Stability against breakup of charges (+3, +2, −2, −3) of masses (1, 1, 1, 1)

Four point charges move in continuous three-dimensional space, with H = Σ pᵢ²/2mᵢ + Σᵢ<ⱼ qᵢqⱼ/rᵢⱼ and ħ = 1. Particles 1 to 4 have charges +3, +2, −2, −3 and masses 1, 1, 1, 1. E is the bottom of the spectrum, at zero total momentum. Labels such as 13 name groups of particles. Is there a bound state, and by how much?

All bounds are rounded outwards (lower ones down, upper ones up). Percentages come from the printed numbers and, except the first trial function's, are rounded down.

By the HVZ theorem the continuum starts at the lowest breakup into two fragments. A trial energy proves binding only against lower bounds on those. A fragment with no attraction counts as 0, and a pair with attraction −g/r and ν = 1/mᵢ + 1/mⱼ has −g²/(2ν). Triples are bounded below by a verified local energy (Barta) or by their pairs. Upper bounds come from Gaussians or from their own breakups. Rounded outwards:
13, 24: g = 6, ν = 2, energy −9
14: g = 9, ν = 2, energy −20.25
23: g = 4, ν = 2, energy −4
123, 234: [−9.01656, −9.00000], not shown to be below its pair 13
124, 134: [−20.27760, −20.25000], not shown to be below its pair 14

The breakups, up to symmetry, are:
fragments | their charges | energy
14 + 23 | 0, 0 | −24.25
124 + 3 | +2, −2 | [−20.27760, −20.25000]
13 + 24 | +1, −1 | −18
123 + 4 | +3, −3 | [−9.01656, −9.00000]
12 + 34 | +5, −5 | 0
The lowest is 14 + 23.

A first trial function is exp(−Σ aᵢⱼrᵢⱼ²), with a₁₃ = a₂₄ = 0.017, a₁₄ = 5.7, a₂₃ = 1.1 and the rest zero. Its kinetic energy is (3/2)Σaν ≈ (3/2)(2 × 0.017 × 2 + 5.7 × 2 + 1.1 × 2) ≈ 20.50. Each ⟨1/r⟩ is √(8/(πΩ)), where Ω is the pair's resistance in a network of conductances aᵢⱼ: Ω₁₂ = Ω₃₄ = 29.68, Ω₁₃ = Ω₂₄ = 29.68, Ω₁₄ = 0.1752, Ω₂₃ = 0.9021. The potential energy is 12 × 0.2929 − 12 × 0.2929 − 9 × 3.812 − 4 × 1.680 ≈ −41.03. The total, about −20.53, is 15% short of −24.25000.

Sums of such Gaussians, symmetrized and with every aᵢⱼ locally optimized as a random search adds terms, under a growing cap on their widths, give in ball arithmetic the upper bounds U. Margins are relative, and rounded down.
Gaussians | U | margin below −24.25000 | seconds
1 | −20.567 | −15.2% | 0.04
3 | −23.491 | −3.13% | 0.3
8 | −24.181 | −0.285% | 0.6
20 | −24.24384 | −0.0255% | 1.2
60 | −24.24899 | −0.00417% | 2.3
200 | −24.24973 | −0.00112% | 10

The best U stays 2.7×10⁻⁴ above the fragments' upper bound, with ⟨r₁₂⟩ = 48 in the last trial state. So no binding is found, though these bounds don't exclude it. A separate splitting of H into triples gives E ≥ −25.601, so the binding energy is at most 1.36.